Spin conditions in density-matrix bounds: GaAl, (4e, 6o)

The bond length is set to 2.46 Å. H is the Coulomb Hamiltonian of 4 electrons in the 6 natural orbitals of a CASSCF/cc-pVDZ solution, averaged equally over ³A₂ and ¹A₁, with 20 inner orbitals (11 a₁, 1 a₂, 4 b₁, 4 b₂) kept full. This finite model is defined by its integrals in double precision, and its lower bounds say nothing about the continuum.

Orbitals (C2v labels; main atomic weights):
1 (a₁): mixed σ; Al 3s 49%, Ga 4s 26%
2 (b₁), 3 (b₂): π; Al 3p 50%, Ga 4p 49%
4 (a₁): σ; Ga 4p 43%, Al 3p 42%
5 (b₁), 6 (b₂): π*; Ga 4p 49%, Al 3p 49%

The determinant Φ with occupations |211000⟩ and unpaired spins up lies at −2165.0709 hartree. E is H's lowest triplet eigenvalue, in millihartree (mEh) from there, and −E will be called the correlation energy. How much does each way of imposing the spin tighten the lower bound, and can the bounds order the triplet and the singlet of this H?

Energy bounds are rounded outwards (lower ones down, upper ones up). The gaps and percentages that follow come from the printed numbers.

⟨H⟩ is linear in the one- and two-electron density matrices (the moments), so its minimum under conditions that every state obeys is a lower bound, here certified in interval arithmetic. The minimizing moments are called the optimum. With annihilators a, occupations n = a†a and their total N, ⟨B†B⟩ ≥ 0 for any linear combination B of monomials aa (D), a†a† (Q) or a†a (G). For aaa (T1) or a†aa (T2), the three-electron terms cancel in ⟨B†B + BB†⟩ ≥ 0. T2′ is ⟨B†B + CC†⟩ ≥ 0, where C is of type a†aa and B adds single annihilators to it.

Full CI (28 ³A₂ functions) gives a state Ψ with the leading weights |211000⟩ 0.911, |011200⟩ 0.026, |101110⟩ 0.018, |110101⟩ 0.018, |200011⟩ 0.0092, |011020⟩ 0.0062 and occupations 1.877, 0.970, 0.970, 0.095, 0.043, 0.043. Ψ proves E ≤ −45.391 and is numerically exact, so a lower bound's gap to that is its own slack. The lowest singlet (¹A₁, led by |220000⟩ 0.449, |202000⟩ 0.449) is at most −26.611 and the lowest quintet (⁵A₂, led by |111100⟩ 0.961, |100111⟩ 0.029) is at most 36.8.

With only ⟨X(N − 4)⟩ = 0, for X = 1 or a†a, every spin is admitted. ⟨X(S_z − 1)⟩ = 0 admits every S ≥ 1. ⟨S²⟩ = 2 on spin-averaged moments admits mixtures, such as 2/3 singlet and 1/3 quintet (2/3×0 + 1/3×6 = 2). Those trial states give 2/3×(−26.611) + 1/3×36.8 ≈ −5.5, which is above E, so this mixture does no harm. One can also fix ⟨S²⟩ together with any S_z of the triplet. In the top component, S_z = 1, which is Ψ's and has 3 ↑ and 1 ↓ electrons, ⟨S₋S₊⟩ = 2 − 1×2 = 0, so ⟨XS₊⟩ = 0 as well.

Lower bounds on E, with gaps over the correlation energy:
imposed | moments | DQG | DQG+T1 | DQG+T1+T2′ | seconds | ⟨S²⟩ at DQG
no spin | 120 | −57.41 (26%) | −54.91 (21%) | −47.199 (4.0%) | 0.05/0.08/0.3 | 1.93
S², averaged | 120 | −57.12 (26%) | −54.71 (21%) | −46.856 (3.2%) | 0.04/0.09/0.3 | 2.00
S_z = 1 alone | 276 | −48.04 (5.8%) | −47.000 (3.5%) | −45.530 (0.31%) | 0.1/0.2/0.9 | 2.04
S², S_z = 0 | 276 | −55.39 (22%) | −53.19 (17%) | −46.619 (2.7%) | 0.1/0.2/1.3 | 2.00
S², S_z = 1, S₊ | 276 | −47.69 (5.1%) | −46.901 (3.3%) | −45.491 (0.22%) | 0.2/0.3/1.2 | 2.00

The top component closes 80% of the averaged DQG gap. In a true triplet, the projection theorem gives that component's n↑, n↓ = n/2 ± 1/2 ⟨s·S⟩ for an orbital with occupation n and spin s. At the DQG optima (uncertified):
orbital | n↑, n↓ in Ψ | top component | averaged n | averaged ⟨s·S⟩ | implied n↑, n↓
1 | 0.947, 0.930 | 0.947, 0.925 | 1.841 | 0.007 | 0.924, 0.917
2 | 0.970, 0.001 | 0.958, 0.001 | 0.939 | 0.953 | 0.946, −0.007
3 | 0.970, 0.001 | 0.958, 0.001 | 0.939 | 0.953 | 0.946, −0.007
4 | 0.044, 0.051 | 0.058, 0.055 | 0.164 | 0.073 | 0.119, 0.046
5 | 0.035, 0.009 | 0.040, 0.009 | 0.058 | 0.007 | 0.033, 0.026
6 | 0.035, 0.009 | 0.040, 0.009 | 0.058 | 0.007 | 0.033, 0.026
No triplet has n₂↓ = −0.007 or n₃↓ = −0.007.

With S_z = 1 alone, the DQG optimum breaks ⟨XS₊⟩ = 0 for X = a†₄↓a₄↑.
term of XS₊ | Ψ | that optimum
a†₁↑a†₄↓a₄↑a₁↓ | −0.015 | −0.010
a†₂↑a†₄↓a₄↑a₂↓ | 0.002 | 0.001
a†₃↑a†₄↓a₄↑a₃↓ | 0.002 | 0.001
n₄↓ − n₄↑n₄↓ | 0.022 | 0.026
a†₄↓a†₅↑a₅↓a₄↑ | −0.005 | −0.004
a†₄↓a†₆↑a₆↓a₄↑ | −0.005 | −0.004
sum | 0.001 (0 before rounding) | 0.010

Even in the top component, the DQG optimum violates T1, for example on orbitals 1 [mixed σ], 4 [σ] and 6 [π*]. Take B₁ = a₆↓a₆↑a₁↑ and B₂ = a₄↓a₄↑a₁↑ (braces are anticommutators).
rounded mean of | Ψ | DQG
{B₁†, B₁} = n₁↑n₆↑n₆↓ + (1−n₁↑)(1−n₆↑)(1−n₆↓) = 1 − n₁↑ − n₆↑ − n₆↓ + n₁↑n₆↑ + n₁↑n₆↓ + n₆↑n₆↓ | 0.0384 | 0.0358
{B₂†, B₂} = n₁↑n₄↑n₄↓ + (1−n₁↑)(1−n₄↑)(1−n₄↓) | 0.0139 | 0.0027
{B₁†, B₂} = [n₁↑ + (1−n₁↑)]a†₆↑a†₆↓a₄↓a₄↑ = a†₆↑a†₆↓a₄↓a₄↑ | 0.0128 | 0.0143
In the last column the cross term's size exceeds the Cauchy–Schwarz limit √(0.0358×0.0027) = 0.0098. For B = B₁ − 2B₂, ⟨B†B + BB†⟩ = 0.0358 + 4×0.0027 − 4×0.0143 = −0.0106, against 0.0428 in Ψ. Alone, this 2×2 block gains next to nothing.

There too, the DQG optimum violates T2, for example on orbitals 1 [mixed σ], 2 [π], 4 [σ] and 5 [π*]. Take B₁ = a†₄↑a₅↑a₁↓ and B₂ = a†₁↑a₂↑a₁↓.
rounded mean of | Ψ | DQG
{B₁†, B₁} = n₁↓(1−n₄↑)n₅↑ + (1−n₁↓)n₄↑(1−n₅↑) = n₄↑ − n₁↓n₄↑ + n₁↓n₅↑ − n₄↑n₅↑ | 0.041 | 0.039
{B₂†, B₂} = (1−n₁↑)n₁↓n₂↑ + n₁↑(1−n₁↓)(1−n₂↑) | 0.019 | 0.011
{B₁†, B₂} = [n₁↓ + (1−n₁↓)]a†₁↑a†₅↑a₄↑a₂↑ = a†₁↑a†₅↑a₄↑a₂↑ | −0.024 | −0.029
In the last column the cross term's size exceeds the Cauchy–Schwarz limit √(0.039×0.011) = 0.021. For B = B₁ + 2B₂, ⟨B†B + BB†⟩ = 0.039 + 4×0.011 − 4×0.029 = −0.033, against 0.021 in Ψ. Alone, this 2×2 block gives E ≥ −47.63, closing 2.6% of the gap.

With averaged moments, the DQG optimum violates T1, for example on orbitals 1 [mixed σ], 4 [σ] and 5 [π*]. Take B₁ = a₅↓a₅↑a₁↑ and B₂ = a₄↓a₄↑a₁↑.
rounded mean of | averaged Ψ | DQG
{B₁†, B₁} = n₁↑n₅↑n₅↓ + (1−n₁↑)(1−n₅↑)(1−n₅↓) = 1 − n₁↑ − n₅↑ − n₅↓ + n₁↑n₅↑ + n₁↑n₅↓ + n₅↑n₅↓ | 0.043 | 0.052
{B₂†, B₂} = n₁↑n₄↑n₄↓ + (1−n₁↑)(1−n₄↑)(1−n₄↓) | 0.014 | −0.004
{B₁†, B₂} = [n₁↑ + (1−n₁↑)]a†₅↑a†₅↓a₄↓a₄↑ = a†₅↑a†₅↓a₄↓a₄↑ | 0.013 | 0.024
The last column's −0.004 for B₂ is already impossible, and the cross term makes it worse. For B = B₁ − 2B₂, ⟨B†B + BB†⟩ = 0.052 − 4×0.004 − 4×0.024 = −0.060, against 0.047 in the averaged Ψ.

The singlet is bounded with averaged moments and ⟨S²⟩ = 0. With the top component's bounds and the two trial energies, that encloses its height above the triplet.
conditions | singlet ≥ | at least | at most
DQG | −36.27 | −36.27 − (−45.391) = 9.121 | −26.611 − (−47.69) = 21.079
DQG+T1 | −35.33 | −35.33 − (−45.391) = 10.061 | −26.611 − (−46.901) = 20.290
DQG+T1+T2′ | −27.935 | −27.935 − (−45.391) = 17.456 | −26.611 − (−45.491) = 18.880
DQG proves that the triplet is the lower of the two in these orbitals, and the last rung pins the splitting to a width of 1.424, or 7.6% of the trial energies' difference.